Bounds on ground-state properties from bounds on energies

Example 1: ScC⁺ at 2.30 Å (triplet), in 6-31G

ScC⁺, with its nuclei 2.30 Å apart along z. Its nuclei are fixed at these points, in Å:
Sc 0 0 −0.511
C 0 0 1.789
We keep 6 electrons in 26 localized ROHF/6-31G orbitals of the triplet, and freeze 20 core electrons. Filled in Hartree–Fock: 1 = πx(Sc–C), 2 = s(C). Half filled: 3 = pz(C), 4 = py(C). Empty: 5 = sd(Sc), 6 = dxy(Sc), 7 = dx²−y²(Sc), 8 = dyz(Sc), 9 = πx*(Sc–C), 10 = σ*(Sc–C). Outer (empty, and beyond the valence shells): 11–22 = s, px, py, pz, px′, py′, pz′, dxy, dyz, dz², dxz, dx²−y² on Sc; 23–26 = s, px, py, pz on C.

H is the Hamiltonian in these orbitals, defined by its integrals rounded to doubles, and E₀ is its lowest triplet energy, in this finite basis and not the continuum. Energies are in millihartree, measured from the Hartree–Fock energy, rounded to −797.10763 hartree. Hartree–Fock means the solution that our iterations reach, which need not be the lowest. Bounds are proved, rounding errors included, and other numbers are only computed. The bounds are rounded outwards, and the windows between them come from the printed numbers. A solve can stop short of its optimum, usually by under 0.1 millihartree, so two solves of the same program can differ slightly.

A lower bound L comes from a semidefinite program that writes H − L as a sum of squares, plus terms that vanish at this electron number and spin. The P, Q and G conditions supply the squares O†O in which O is a sum of terms a_p a_q (P), of terms a†_p a†_q (Q), or of terms a†_p a_q and a constant (G). The T2′ condition supplies (C + u)†(C + u) + (C + v)(C + v)†, whose three-body parts cancel. Here C is a sum of cubic terms a†_p a_q a_r, and u and v are sums of single annihilators. We take the state with S_z = S, and use the terms of T2′ that change S_z by ½. The dual program minimizes the energy over one- and two-electron density matrices that give the vanishing terms a zero mean and no allowed square a negative one. No real state need have these relaxed density matrices.

An upper bound comes from a trial state, for which we try two or more choices of orbitals and starting point, suggested by a rough solve with T2′, and keep the most promising. Apart from the bound, we compute the state's second-order perturbation correction, from a random sample of its terms if there are too many to sum. After the rough solve, each solve starts near the trial state's density matrices or from an earlier solution, so a relaxed value that hardly affects the lower bound can stay too close to the trial state's.

A selected-CI trial state of about 360,000 determinants in atom-centred orbitals gives E₀ ≤ −156.02, and second-order perturbation theory would lower its energy by less than 0.01. P, Q and G give E₀ ≥ −186.45, so the window between the bounds is 30.43 wide. Adding T2′ gives E₀ ≥ −161.36, a window of 5.34.

To bound the mean of an observable A, let E(λ) be the lowest triplet energy of H + λ(A − m), where m is the trial state's mean, rounded. Every lowest triplet of H has E(λ) ≤ E₀ + λ(⟨A⟩ − m), and E₀ ≤ U = −156.02. So a lower bound L on E(λ) gives ⟨A⟩ ≥ m − (U − L)/λ if λ > 0, and ⟨A⟩ ≤ m + (U − L)/|λ| if λ < 0.

If the window is W at λ = 0 and L falls by χλ²/2, the best |λ| is √(2W/χ), which bounds ⟨A⟩ to within √(2Wχ). We estimate χ as 2σ²/Δ, where σ² is the squared norm of (A − m)ψ and Δ is its mean excitation energy, both within the determinants of the trial state ψ. Each solve also gives the relaxed mean of A, and so that of H itself, which is L − λ(relaxed mean of A − m). At the best λ this equals U. So we raise |λ| if it lies below U, and lower |λ| if it lies above. For each sign we stop when it is near U, when the relaxed mean of A is nearly at the end of its range, or after four tries.

Observable 1 is the dipole moment along z, about the origin, in atomic units, with the nuclei and any core included. Its mean is −2.410 in Hartree–Fock and m = −2.801 in the trial state. The relaxed density matrices give −2.388 with P, Q and G, and −2.617 with T2′. Here σ² = 7.0 and Δ = 360, so χ ≈ 0.039.

With P, Q and G, W ≈ 30, so we start at |λ| = 39 and expect ±1.5.
λ | relaxed mean of A | E(λ) ≥ | ⟨A⟩ | relaxed mean of H − U
39 | −4.140 | −207.61 | ≥ m − 51.59/39 ≥ −4.124 | 1
−39 | 2.657 | −310.56 | ≤ m + 154.54/39 ≤ 1.162 | 58
−21 | 0.850 | −227.95 | ≤ m + 71.93/21 ≤ 0.625 | 5
So −4.124 ≤ ⟨A⟩ ≤ 0.625.

With T2′, W ≈ 5.3, so we start at |λ| = 16 and expect ±0.64.
λ | relaxed mean of A | E(λ) ≥ | ⟨A⟩ | relaxed mean of H − U
16 | −3.388 | −164.89 | ≥ m − 8.87/16 ≥ −3.356 | 0.5
−16 | 0.304 | −183.43 | ≤ m + 27.41/16 ≤ −1.087 | 22.3
−6.5 | −1.995 | −164.17 | ≤ m + 8.15/6.5 ≤ −1.547 | −2.9
−8.7 | −1.451 | −166.49 | ≤ m + 10.47/8.7 ≤ −1.597 | 1.3
So −3.356 ≤ ⟨A⟩ ≤ −1.597.

Observable 2 is the product S·S′ of the spins in the orbitals (πx(Sc–C) ± πx*(Sc–C))/√2, which lie mostly at the bond's two ends. Its mean is −0.375 in Hartree–Fock and m = −0.399 in the trial state. The relaxed density matrices give −0.174 with P, Q and G, and −0.196 with T2′. Here σ² = 0.17 and Δ = 400, so χ ≈ 8.5×10⁻⁴.

With P, Q and G, W ≈ 30, so we start at |λ| = 270 and expect ±0.23.
λ | relaxed mean of A | E(λ) ≥ | ⟨A⟩ | relaxed mean of H − U
270 | −0.659 | −226.92 | ≥ m − 70.90/270 ≥ −0.662 | −1
−270 | 0.150 | −302.27 | ≤ m + 146.25/270 ≤ 0.143 | 2
So −0.662 ≤ ⟨A⟩ ≤ 0.143.

With T2′, W ≈ 5.3, so we start at |λ| = 110 and expect ±0.095.
λ | relaxed mean of A | E(λ) ≥ | ⟨A⟩ | relaxed mean of H − U
110 | −0.545 | −167.32 | ≥ m − 11.30/110 ≥ −0.502 | 4.8
77 | −0.509 | −163.07 | ≥ m − 7.05/77 ≥ −0.491 | 1.4
67 | −0.497 | −162.06 | ≥ m − 6.04/67 ≥ −0.490 | 0.5
−110 | 0.004 | −203.10 | ≤ m + 47.08/110 ≤ 0.029 | −2.8
−160 | 0.013 | −223.42 | ≤ m + 67.40/160 ≤ 0.023 | −1.5
−190 | 0.024 | −235.93 | ≤ m + 79.91/190 ≤ 0.022 | 0.5
So −0.490 ≤ ⟨A⟩ ≤ 0.022.

Observable 3 is the probability n↑n↓ that πx*(Sc–C) holds two electrons. Its mean is 0.000 in Hartree–Fock and m = 0.101 in the trial state. The relaxed density matrices give 0.047 with P, Q and G, and 0.049 with T2′. Here σ² = 0.091 and Δ = 580, so χ ≈ 3.1×10⁻⁴.

With P, Q and G, W ≈ 30, so we start at |λ| = 440 and expect ±0.14.
λ | relaxed mean of A | E(λ) ≥ | ⟨A⟩ | relaxed mean of H − U
440 | 0.002 | −227.90 | ≥ m − 71.88/440 ≥ −0.063 | −28
−440 | 0.873 | −360.51 | ≤ m + 204.49/440 ≤ 0.566 | 135
−170 | 0.370 | −198.70 | ≤ m + 42.68/170 ≤ 0.353 | 3
So −0.063 ≤ ⟨A⟩ ≤ 0.353. The lower end is no news, as A ≥ 0 in any state.

With T2′, W ≈ 5.3, so we start at |λ| = 180 and expect ±0.057.
λ | relaxed mean of A | E(λ) ≥ | ⟨A⟩ | relaxed mean of H − U
180 | 0.003 | −177.21 | ≥ m − 21.19/180 ≥ −0.017 | −3.6
320 | 0.001 | −191.08 | ≥ m − 35.06/320 ≥ −0.009 | −3.1
−180 | 0.367 | −175.26 | ≤ m + 19.24/180 ≤ 0.208 | 28.6
−65 | 0.128 | −160.59 | ≤ m + 4.57/65 ≤ 0.172 | −2.8
−87 | 0.159 | −161.53 | ≤ m + 5.51/87 ≤ 0.165 | −0.5
So −0.009 ≤ ⟨A⟩ ≤ 0.165. The lower end is no news, as A ≥ 0 in any state.

Observable 4 is the bond order, half the occupation of πx(Sc–C) minus half that of πx*(Sc–C). Its mean is 1.000 in Hartree–Fock and m = 0.486 in the trial state. The relaxed density matrices give 0.284 with P, Q and G, and 0.300 with T2′. Here σ² = 0.46 and Δ = 430, so χ ≈ 0.0021.

With P, Q and G, W ≈ 30, so we start at |λ| = 170 and expect ±0.35.
λ | relaxed mean of A | E(λ) ≥ | ⟨A⟩ | relaxed mean of H − U
170 | −0.327 | −290.55 | ≥ m − 134.53/170 ≥ −0.306 | 4
−170 | 0.803 | −212.34 | ≤ m + 56.32/170 ≤ 0.818 | −2
So −0.306 ≤ ⟨A⟩ ≤ 0.818.

With T2′, W ≈ 5.3, so we start at |λ| = 71 and expect ±0.15.
λ | relaxed mean of A | E(λ) ≥ | ⟨A⟩ | relaxed mean of H − U
71 | −0.137 | −195.31 | ≥ m − 39.29/71 ≥ −0.068 | 4.9
49 | −0.071 | −182.31 | ≥ m − 26.29/49 ≥ −0.051 | 1.0
−71 | 0.686 | −166.13 | ≤ m + 10.11/71 ≤ 0.629 | 4.1
−52 | 0.633 | −162.81 | ≤ m + 6.79/52 ≤ 0.617 | 0.9
So −0.051 ≤ ⟨A⟩ ≤ 0.617.

Observable 5 is the net charge of Sc, from intrinsic atomic orbitals (built on a minimal ANO-RCC basis, with no 4p shell on Sc), with any outer orbital counted on its own atom. Its mean is 1.222 in Hartree–Fock and m = 1.352 in the trial state. The relaxed density matrices give 1.252 with P, Q and G, and 1.308 with T2′. Here σ² = 0.41 and Δ = 430, so χ ≈ 0.0019.

With P, Q and G, W ≈ 30, so we start at |λ| = 180 and expect ±0.34.
λ | relaxed mean of A | E(λ) ≥ | ⟨A⟩ | relaxed mean of H − U
180 | 0.644 | −262.18 | ≥ m − 106.16/180 ≥ 0.762 | 21
130 | 0.786 | −230.30 | ≥ m − 74.28/130 ≥ 0.780 | −1
−180 | 1.697 | −211.76 | ≤ m + 55.74/180 ≤ 1.662 | 6
So 0.780 ≤ ⟨A⟩ ≤ 1.662.

With T2′, W ≈ 5.3, so we start at |λ| = 75 and expect ±0.14.
λ | relaxed mean of A | E(λ) ≥ | ⟨A⟩ | relaxed mean of H − U
75 | 1.031 | −174.18 | ≥ m − 18.16/75 ≥ 1.109 | 5.9
50 | 1.142 | −167.57 | ≥ m − 11.55/50 ≥ 1.121 | −1.0
−75 | 1.520 | −166.22 | ≤ m + 10.20/75 ≤ 1.488 | 2.4
−61 | 1.481 | −164.11 | ≤ m + 8.09/61 ≤ 1.485 | −0.2
So 1.121 ≤ ⟨A⟩ ≤ 1.485.

Observable 6 is the occupation of πx*(Sc–C). Its mean is 0.000 in Hartree–Fock and m = 0.493 in the trial state. The relaxed density matrices give 0.402 with P, Q and G, and 0.438 with T2′. Here σ² = 0.45 and Δ = 460, so χ ≈ 0.0020.

With P, Q and G, W ≈ 30, so we start at |λ| = 170 and expect ±0.35.
λ | relaxed mean of A | E(λ) ≥ | ⟨A⟩ | relaxed mean of H − U
170 | 0.095 | −235.99 | ≥ m − 79.97/170 ≥ 0.022 | −12
220 | 0.073 | −256.48 | ≥ m − 100.46/220 ≥ 0.036 | −8
260 | 0.061 | −273.57 | ≥ m − 117.55/260 ≥ 0.040 | −5
−170 | 1.561 | −259.38 | ≤ m + 103.36/170 ≤ 1.101 | 78
−84 | 0.849 | −195.50 | ≤ m + 39.48/84 ≤ 0.963 | −10
−98 | 0.971 | −201.33 | ≤ m + 45.31/98 ≤ 0.956 | 2
So 0.040 ≤ ⟨A⟩ ≤ 0.956.

With T2′, W ≈ 5.3, so we start at |λ| = 73 and expect ±0.15.
λ | relaxed mean of A | E(λ) ≥ | ⟨A⟩ | relaxed mean of H − U
73 | 0.208 | −174.55 | ≥ m − 18.53/73 ≥ 0.239 | 2.3
60 | 0.241 | −171.02 | ≥ m − 15.00/60 ≥ 0.243 | 0.1
−73 | 0.802 | −170.02 | ≤ m + 14.00/73 ≤ 0.685 | 8.6
−43 | 0.640 | −163.19 | ≤ m + 7.17/43 ≤ 0.660 | −0.8
So 0.243 ≤ ⟨A⟩ ≤ 0.660.

Example 2: BC⁻ at 2.30 Å (triplet), in 6-31G

The definitions and methods carry over from above, with every symbol now referring to this example.

BC⁻, with its nuclei 2.30 Å apart along z. Its nuclei are fixed at these points, in Å:
B 0 0 −1.255
C 0 0 1.045
We keep 8 electrons in 16 localized ROHF/6-31G orbitals of the triplet, and freeze 4 core electrons. Filled in Hartree–Fock: 1 = s(B), 2 = πx(B–C), 3 = s(C). Half filled: 4 = σ(B–C), 5 = py(C). Empty: 6 = py(B), 7 = πx*(B–C), 8 = σ*(B–C). Outer (empty, and beyond the valence shells): 9–12 = s, px, py, pz on B; 13–16 = s, px, py, pz on C.

Energies are in millihartree, measured from the Hartree–Fock energy, rounded to −62.13972 hartree.

A selected-CI trial state of about 200,000 determinants in atom-centred orbitals gives E₀ ≤ −192.30, and second-order perturbation theory would lower its energy by less than 0.01. P, Q and G give E₀ ≥ −252.09, so the window between the bounds is 59.79 wide. Adding T2′ gives E₀ ≥ −203.17, a window of 10.87.

Every lowest triplet of H has E(λ) ≤ E₀ + λ(⟨A⟩ − m), and E₀ ≤ U = −192.30.

Observable 1 is the product S·S′ of the spins in the orbitals (πx(B–C) ± πx*(B–C))/√2, which lie mostly at the bond's two ends. Its mean is −0.375 in Hartree–Fock and m = 0.000 in the trial state. The relaxed density matrices give −0.185 with P, Q and G, and −0.208 with T2′. Here σ² = 3.5×10⁻⁴ and Δ = 1400, so χ ≈ 5.0×10⁻⁷.

With P, Q and G, W ≈ 60, so we start at |λ| = 15000 and expect ±0.0077.
λ | relaxed mean of A | E(λ) ≥ | ⟨A⟩ | relaxed mean of H − U
15000 | −0.7498 | −11425.16 | ≥ m − 11232.86/15000 ≥ −0.749 | 14
−15000 | 0.2499 | −3931.28 | ≤ m + 3738.98/15000 ≤ 0.250 | 10
So −0.749 ≤ ⟨A⟩ ≤ 0.250. The upper end is no news, as A ≤ 0.25 in any state.

With T2′, W ≈ 11, so we start at |λ| = 6600 and expect ±0.0033.
λ | relaxed mean of A | E(λ) ≥ | ⟨A⟩ | relaxed mean of H − U
6600 | −0.7483 | −5053.88 | ≥ m − 4861.58/6600 ≥ −0.737 | 77
2100 | −0.7415 | −1695.81 | ≥ m − 1503.51/2100 ≥ −0.716 | 54
790 | −0.724 | −732.12 | ≥ m − 539.82/790 ≥ −0.684 | 32
370 | −0.697 | −432.33 | ≥ m − 240.03/370 ≥ −0.649 | 18
−6600 | 0.2485 | −1760.50 | ≤ m + 1568.20/6600 ≤ 0.238 | 72
−2200 | 0.2459 | −671.06 | ≤ m + 478.76/2200 ≤ 0.218 | 62
−780 | 0.241 | −324.45 | ≤ m + 132.15/780 ≤ 0.170 | 56
−290 | 0.167 | −212.44 | ≤ m + 20.14/290 ≤ 0.070 | 28
So −0.649 ≤ ⟨A⟩ ≤ 0.070.

Observable 2 is the probability n↑n↓ that s(B) holds two electrons. Its mean is 1.000 in Hartree–Fock and m = 0.927 in the trial state. The relaxed density matrices give 0.874 with P, Q and G, and 0.885 with T2′. Here σ² = 0.068 and Δ = 620, so χ ≈ 2.2×10⁻⁴.

With P, Q and G, W ≈ 60, so we start at |λ| = 740 and expect ±0.16.
λ | relaxed mean of A | E(λ) ≥ | ⟨A⟩ | relaxed mean of H − U
740 | 0.004 | −818.04 | ≥ m − 625.74/740 ≥ 0.081 | 57
510 | 0.008 | −606.09 | ≥ m − 413.79/510 ≥ 0.115 | 55
360 | 0.018 | −468.81 | ≥ m − 276.51/360 ≥ 0.158 | 51
260 | 0.042 | −378.87 | ≥ m − 186.57/260 ≥ 0.209 | 44
−740 | 0.978 | −270.10 | ≤ m + 77.80/740 ≤ 1.033 | −40
−1400 | 0.989 | −308.20 | ≤ m + 115.90/1400 ≤ 1.010 | −29
−2000 | 0.993 | −346.72 | ≤ m + 154.42/2000 ≤ 1.005 | −22
−2600 | 0.995 | −386.94 | ≤ m + 194.64/2600 ≤ 1.002 | −18
So 0.209 ≤ ⟨A⟩ ≤ 1.002. The upper end is no news, as A ≤ 1 in any state.

With T2′, W ≈ 11, so we start at |λ| = 320 and expect ±0.070.
λ | relaxed mean of A | E(λ) ≥ | ⟨A⟩ | relaxed mean of H − U
320 | 0.026 | −392.58 | ≥ m − 200.28/320 ≥ 0.301 | 88
96 | 0.585 | −217.19 | ≥ m − 24.89/96 ≥ 0.667 | 8
71 | 0.727 | −210.52 | ≥ m − 18.22/71 ≥ 0.670 | −4
82 | 0.673 | −213.03 | ≥ m − 20.73/82 ≥ 0.674 | 0
−320 | 0.969 | −208.80 | ≤ m + 16.50/320 ≤ 0.979 | −3
−390 | 0.973 | −211.88 | ≤ m + 19.58/390 ≤ 0.978 | −2
So 0.674 ≤ ⟨A⟩ ≤ 0.978.

Observable 3 is the ionic weight, the sum of n↑n↓ over the orbitals (πx(B–C) ± πx*(B–C))/√2, which lie mostly at the bond's two ends. Its mean is 0.500 in Hartree–Fock and m = 0.024 in the trial state. The relaxed density matrices give 0.080 with P, Q and G, and 0.088 with T2′. Here σ² = 0.023 and Δ = 620, so χ ≈ 7.4×10⁻⁵.

With P, Q and G, W ≈ 60, so we start at |λ| = 1300 and expect ±0.094.
λ | relaxed mean of A | E(λ) ≥ | ⟨A⟩ | relaxed mean of H − U
1300 | 0.002 | −271.53 | ≥ m − 79.23/1300 ≥ −0.037 | −51
3700 | 0.001 | −326.65 | ≥ m − 134.35/3700 ≥ −0.013 | −49
−1300 | 1.981 | −2379.24 | ≤ m + 2186.94/1300 ≤ 1.707 | 357
−450 | 1.899 | −731.16 | ≤ m + 538.86/450 ≤ 1.222 | 305
−170 | 0.903 | −343.13 | ≤ m + 150.83/170 ≤ 0.912 | −1
So −0.013 ≤ ⟨A⟩ ≤ 0.912. The lower end is no news, as A ≥ 0 in any state.

With T2′, W ≈ 11, so we start at |λ| = 550 and expect ±0.040.
λ | relaxed mean of A | E(λ) ≥ | ⟨A⟩ | relaxed mean of H − U
550 | 0.006 | −207.31 | ≥ m − 15.01/550 ≥ −0.004 | −5
780 | 0.004 | −211.71 | ≥ m − 19.41/780 ≥ −0.001 | −4
1000 | 0.003 | −216.21 | ≥ m − 23.91/1000 ≥ 0.000 | −3
1200 | 0.0028 | −220.46 | ≥ m − 28.16/1200 ≥ 0.000 | −3
−550 | 1.961 | −901.19 | ≤ m + 708.89/550 ≤ 1.313 | 356
−80 | 0.608 | −226.78 | ≤ m + 34.48/80 ≤ 0.455 | 12
−53 | 0.409 | −213.55 | ≤ m + 21.25/53 ≤ 0.425 | −1
So 0.000 ≤ ⟨A⟩ ≤ 0.425. The lower end is no news, as A ≥ 0 in any state.

Observable 4 is the bond order, half the occupation of πx(B–C) minus half that of πx*(B–C). Its mean is 1.000 in Hartree–Fock and m = 0.191 in the trial state. The relaxed density matrices give 0.348 with P, Q and G, and 0.351 with T2′. Here σ² = 0.21 and Δ = 330, so χ ≈ 0.0013.

With P, Q and G, W ≈ 60, so we start at |λ| = 300 and expect ±0.39.
λ | relaxed mean of A | E(λ) ≥ | ⟨A⟩ | relaxed mean of H − U
300 | −0.777 | −409.90 | ≥ m − 217.60/300 ≥ −0.535 | 73
190 | −0.531 | −313.53 | ≥ m − 121.23/190 ≥ −0.448 | 16
170 | −0.450 | −299.96 | ≥ m − 107.66/170 ≥ −0.443 | 1
−300 | 0.881 | −414.14 | ≤ m + 221.84/300 ≤ 0.931 | −15
−350 | 0.899 | −449.13 | ≤ m + 256.83/350 ≤ 0.925 | −9
So −0.443 ≤ ⟨A⟩ ≤ 0.925.

With T2′, W ≈ 11, so we start at |λ| = 130 and expect ±0.17.
λ | relaxed mean of A | E(λ) ≥ | ⟨A⟩ | relaxed mean of H − U
130 | −0.267 | −228.73 | ≥ m − 36.43/130 ≥ −0.090 | 23
70 | −0.043 | −206.88 | ≥ m − 14.58/70 ≥ −0.018 | 2
−130 | 0.818 | −265.59 | ≤ m + 73.29/130 ≤ 0.755 | 8
−96 | 0.775 | −244.96 | ≤ m + 52.66/96 ≤ 0.740 | 3
−83 | 0.754 | −237.52 | ≤ m + 45.22/83 ≤ 0.736 | 2
So −0.018 ≤ ⟨A⟩ ≤ 0.736.

Observable 5 is the net charge of C, from intrinsic atomic orbitals (built on a minimal ANO-RCC basis), with any outer orbital counted on its own atom. Its mean is −0.520 in Hartree–Fock and m = −0.542 in the trial state. The relaxed density matrices give −0.488 with P, Q and G, and −0.520 with T2′. Here σ² = 0.37 and Δ = 430, so χ ≈ 0.0017.

With P, Q and G, W ≈ 60, so we start at |λ| = 270 and expect ±0.45.
λ | relaxed mean of A | E(λ) ≥ | ⟨A⟩ | relaxed mean of H − U
270 | −1.137 | −325.50 | ≥ m − 133.20/270 ≥ −1.036 | 27
220 | −1.019 | −298.63 | ≥ m − 106.33/220 ≥ −1.026 | −1
−270 | 0.147 | −352.88 | ≤ m + 160.58/270 ≤ 0.053 | 25
−220 | 0.031 | −321.35 | ≤ m + 129.05/220 ≤ 0.045 | −3
So −1.026 ≤ ⟨A⟩ ≤ 0.045.

With T2′, W ≈ 11, so we start at |λ| = 110 and expect ±0.19.
λ | relaxed mean of A | E(λ) ≥ | ⟨A⟩ | relaxed mean of H − U
110 | −0.794 | −215.76 | ≥ m − 23.46/110 ≥ −0.756 | 4
92 | −0.749 | −211.64 | ≥ m − 19.34/92 ≥ −0.753 | 0
−110 | −0.244 | −220.76 | ≤ m + 28.46/110 ≤ −0.283 | 4
−92 | −0.286 | −215.79 | ≤ m + 23.49/92 ≤ −0.286 | 0
So −0.753 ≤ ⟨A⟩ ≤ −0.286.

Observable 6 is the dipole moment along z, about the origin, in atomic units, with the nuclei and any core included. Its mean is 0.226 in Hartree–Fock and m = 0.078 in the trial state. The relaxed density matrices give 0.248 with P, Q and G, and 0.141 with T2′. Here σ² = 8.7 and Δ = 320, so χ ≈ 0.054.

With P, Q and G, W ≈ 60, so we start at |λ| = 47 and expect ±2.5.
λ | relaxed mean of A | E(λ) ≥ | ⟨A⟩ | relaxed mean of H − U
47 | −2.590 | −312.01 | ≥ m − 119.71/47 ≥ −2.470 | 6
−47 | 3.196 | −329.41 | ≤ m + 137.11/47 ≤ 2.996 | 9
So −2.470 ≤ ⟨A⟩ ≤ 2.996.

With T2′, W ≈ 11, so we start at |λ| = 20 and expect ±1.1.
λ | relaxed mean of A | E(λ) ≥ | ⟨A⟩ | relaxed mean of H − U
20 | −1.120 | −214.59 | ≥ m − 22.29/20 ≥ −1.037 | 2
−20 | 1.442 | −217.38 | ≤ m + 25.08/20 ≤ 1.332 | 2
So −1.037 ≤ ⟨A⟩ ≤ 1.332.

Example 3: BeN⁻ at 1.80 Å (triplet), in 6-31G

The definitions and methods carry over from above, with every symbol now referring to this example.

BeN⁻, with its nuclei 1.80 Å apart along z. Its nuclei are fixed at these points, in Å:
Be 0 0 −1.145
N 0 0 0.655
We keep 8 electrons in 16 localized ROHF/6-31G orbitals of the triplet, and freeze 4 core electrons. Filled in Hartree–Fock: 1 = σ(Be–N), 2 = πx(Be–N), 3 = s(N). Half filled: 4 = sp(Be), 5 = py(N). Empty: 6 = py(Be), 7 = σ*(Be–N), 8 = πx*(Be–N). Outer (empty, and beyond the valence shells): 9–12 = s, px, py, pz on Be; 13–16 = s, px, py, pz on N.

Energies are in millihartree, measured from the Hartree–Fock energy, rounded to −68.90124 hartree.

A selected-CI trial state of about 370,000 determinants in natural orbitals gives E₀ ≤ −158.45, and second-order perturbation theory would lower its energy by less than 0.01. P, Q and G give E₀ ≥ −198.70, so the window between the bounds is 40.25 wide. Adding T2′ gives E₀ ≥ −162.12, a window of 3.67.

Every lowest triplet of H has E(λ) ≤ E₀ + λ(⟨A⟩ − m), and E₀ ≤ U = −158.45.

Observable 1 is the occupation of py(Be). Its mean is 0.000 in Hartree–Fock and m = 0.052 in the trial state. The relaxed density matrices give 0.157 with P, Q and G, and 0.143 with T2′. Here σ² = 0.070 and Δ = 490, so χ ≈ 2.9×10⁻⁴.

With P, Q and G, W ≈ 40, so we start at |λ| = 530 and expect ±0.15.
λ | relaxed mean of A | E(λ) ≥ | ⟨A⟩ | relaxed mean of H − U
530 | 0.012 | −206.94 | ≥ m − 48.49/530 ≥ −0.040 | −27
990 | 0.006 | −226.84 | ≥ m − 68.39/990 ≥ −0.018 | −23
1600 | 0.004 | −255.67 | ≥ m − 97.22/1600 ≥ −0.009 | −20
2300 | 0.002 | −290.10 | ≥ m − 131.65/2300 ≥ −0.006 | −17
−530 | 1.931 | −898.81 | ≤ m + 740.36/530 ≤ 1.449 | 256
−180 | 1.058 | −286.40 | ≤ m + 127.95/180 ≤ 0.763 | 53
−110 | 0.639 | −232.82 | ≤ m + 74.37/110 ≤ 0.729 | −10
−120 | 0.688 | −238.90 | ≤ m + 80.45/120 ≤ 0.723 | −4
So −0.006 ≤ ⟨A⟩ ≤ 0.723. The lower end is no news, as A ≥ 0 in any state.

With T2′, W ≈ 3.7, so we start at |λ| = 160 and expect ±0.046.
λ | relaxed mean of A | E(λ) ≥ | ⟨A⟩ | relaxed mean of H − U
160 | 0.023 | −163.49 | ≥ m − 5.04/160 ≥ 0.020 | −0.4
−160 | 0.838 | −233.73 | ≤ m + 75.28/160 ≤ 0.523 | 50.5
−37 | 0.308 | −168.81 | ≤ m + 10.36/37 ≤ 0.332 | −0.9
−50 | 0.361 | −172.48 | ≤ m + 14.03/50 ≤ 0.333 | 1.4
−43 | 0.334 | −170.41 | ≤ m + 11.96/43 ≤ 0.331 | 0.2
So 0.020 ≤ ⟨A⟩ ≤ 0.331.

Observable 2 is the number of electrons in the orbitals that Hartree–Fock leaves empty. Its mean is 0.000 in Hartree–Fock and m = 0.300 in the trial state. The relaxed density matrices give 0.436 with P, Q and G, and 0.373 with T2′. Here σ² = 0.46 and Δ = 1100, so χ ≈ 8.4×10⁻⁴.

With P, Q and G, W ≈ 40, so we start at |λ| = 310 and expect ±0.26.
λ | relaxed mean of A | E(λ) ≥ | ⟨A⟩ | relaxed mean of H − U
310 | 0.124 | −223.40 | ≥ m − 64.95/310 ≥ 0.090 | −10
360 | 0.111 | −232.47 | ≥ m − 74.02/360 ≥ 0.094 | −6
−310 | 3.489 | −687.70 | ≤ m + 529.25/310 ≤ 2.008 | 459
−77 | 0.889 | −223.32 | ≤ m + 64.87/77 ≤ 1.143 | −20
−100 | 1.170 | −239.93 | ≤ m + 81.48/100 ≤ 1.115 | 6
So 0.094 ≤ ⟨A⟩ ≤ 1.115.

With T2′, W ≈ 3.7, so we start at |λ| = 94 and expect ±0.079.
λ | relaxed mean of A | E(λ) ≥ | ⟨A⟩ | relaxed mean of H − U
94 | 0.192 | −166.08 | ≥ m − 7.63/94 ≥ 0.218 | 2.5
71 | 0.215 | −163.86 | ≥ m − 5.41/71 ≥ 0.223 | 0.6
−94 | 1.109 | −194.92 | ≤ m + 36.47/94 ≤ 0.688 | 39.6
−24 | 0.481 | −165.16 | ≤ m + 6.71/24 ≤ 0.580 | −2.4
−36 | 0.546 | −167.71 | ≤ m + 9.26/36 ≤ 0.558 | −0.4
So 0.223 ≤ ⟨A⟩ ≤ 0.558.

Observable 3 is the ionic weight, the sum of n↑n↓ over the orbitals (σ(Be–N) ± σ*(Be–N))/√2, which lie mostly at the bond's two ends. Its mean is 0.500 in Hartree–Fock and m = 0.417 in the trial state. The relaxed density matrices give 0.384 with P, Q and G, and 0.412 with T2′. Here σ² = 0.24 and Δ = 1200, so χ ≈ 4.0×10⁻⁴.

With P, Q and G, W ≈ 40, so we start at |λ| = 450 and expect ±0.18.
λ | relaxed mean of A | E(λ) ≥ | ⟨A⟩ | relaxed mean of H − U
450 | 0.078 | −294.76 | ≥ m − 136.31/450 ≥ 0.114 | 16
370 | 0.100 | −268.52 | ≥ m − 110.07/370 ≥ 0.119 | 7
−450 | 1.274 | −316.62 | ≤ m + 158.17/450 ≤ 0.769 | 227
−160 | 0.571 | −209.40 | ≤ m + 50.95/160 ≤ 0.736 | −26
−230 | 0.631 | −222.32 | ≤ m + 63.87/230 ≤ 0.695 | −15
−260 | 0.662 | −229.30 | ≤ m + 70.85/260 ≤ 0.690 | −7
So 0.119 ≤ ⟨A⟩ ≤ 0.690.

With T2′, W ≈ 3.7, so we start at |λ| = 140 and expect ±0.054.
λ | relaxed mean of A | E(λ) ≥ | ⟨A⟩ | relaxed mean of H − U
140 | 0.312 | −169.37 | ≥ m − 10.92/140 ≥ 0.339 | 3.8
95 | 0.349 | −165.56 | ≥ m − 7.11/95 ≥ 0.342 | −0.6
−140 | 0.505 | −167.84 | ≤ m + 9.39/140 ≤ 0.485 | 2.9
−100 | 0.477 | −164.90 | ≤ m + 6.45/100 ≤ 0.482 | −0.4
So 0.342 ≤ ⟨A⟩ ≤ 0.482.

Observable 4 is the bond order, half the occupation of πx(Be–N) minus half that of πx*(Be–N). Its mean is 1.000 in Hartree–Fock and m = 0.853 in the trial state. The relaxed density matrices give 0.624 with P, Q and G, and 0.635 with T2′. Here σ² = 0.17 and Δ = 610, so χ ≈ 5.6×10⁻⁴.

With P, Q and G, W ≈ 40, so we start at |λ| = 380 and expect ±0.21.
λ | relaxed mean of A | E(λ) ≥ | ⟨A⟩ | relaxed mean of H − U
380 | −0.500 | −526.62 | ≥ m − 368.17/380 ≥ −0.116 | 146
160 | 0.177 | −267.20 | ≥ m − 108.75/160 ≥ 0.173 | −1
−380 | 0.957 | −215.10 | ≤ m + 56.65/380 ≤ 1.003 | −17
−520 | 0.966 | −230.34 | ≤ m + 71.89/520 ≤ 0.992 | −13
−640 | 0.971 | −244.24 | ≤ m + 85.79/640 ≤ 0.988 | −10
−750 | 0.975 | −257.44 | ≤ m + 98.99/750 ≤ 0.985 | −7
So 0.173 ≤ ⟨A⟩ ≤ 0.985.

With T2′, W ≈ 3.7, so we start at |λ| = 110 and expect ±0.064.
λ | relaxed mean of A | E(λ) ≥ | ⟨A⟩ | relaxed mean of H − U
110 | 0.399 | −207.67 | ≥ m − 49.22/110 ≥ 0.405 | 0.7
−110 | 0.922 | −164.99 | ≤ m + 6.54/110 ≤ 0.913 | 1.0
−96 | 0.917 | −164.06 | ≤ m + 5.61/96 ≤ 0.912 | 0.5
So 0.405 ≤ ⟨A⟩ ≤ 0.912.

Observable 5 is the number of electrons in the outer orbitals. Its mean is 0.000 in Hartree–Fock and m = 0.052 in the trial state. The relaxed density matrices give 0.074 with P, Q and G, and 0.057 with T2′. Here σ² = 0.080 and Δ = 2100, so χ ≈ 7.6×10⁻⁵.

With P, Q and G, W ≈ 40, so we start at |λ| = 1000 and expect ±0.078.
λ | relaxed mean of A | E(λ) ≥ | ⟨A⟩ | relaxed mean of H − U
1000 | 0.020 | −213.18 | ≥ m − 54.73/1000 ≥ −0.003 | −23
1600 | 0.013 | −234.66 | ≥ m − 76.21/1600 ≥ 0.004 | −14
2000 | 0.010 | −250.88 | ≥ m − 92.43/2000 ≥ 0.005 | −8
2300 | 0.009 | −263.68 | ≥ m − 105.23/2300 ≥ 0.006 | −6
−1000 | 5.199 | −2490.97 | ≤ m + 2332.52/1000 ≤ 2.385 | 2814
−100 | 0.095 | −201.84 | ≤ m + 43.39/100 ≤ 0.486 | −39
−280 | 0.225 | −217.67 | ≤ m + 59.22/280 ≤ 0.264 | −11
−360 | 0.662 | −243.78 | ≤ m + 85.33/360 ≤ 0.290 | 134
So 0.006 ≤ ⟨A⟩ ≤ 0.264.

With T2′, W ≈ 3.7, so we start at |λ| = 310 and expect ±0.024.
λ | relaxed mean of A | E(λ) ≥ | ⟨A⟩ | relaxed mean of H − U
310 | 0.033 | −164.84 | ≥ m − 6.39/310 ≥ 0.031 | −0.5
−310 | 0.269 | −179.50 | ≤ m + 21.05/310 ≤ 0.120 | 46.2
−74 | 0.068 | −162.89 | ≤ m + 4.44/74 ≤ 0.112 | −3.3
−140 | 0.084 | −164.46 | ≤ m + 6.01/140 ≤ 0.095 | −1.5
−160 | 0.091 | −165.17 | ≤ m + 6.72/160 ≤ 0.094 | −0.5
So 0.031 ≤ ⟨A⟩ ≤ 0.094.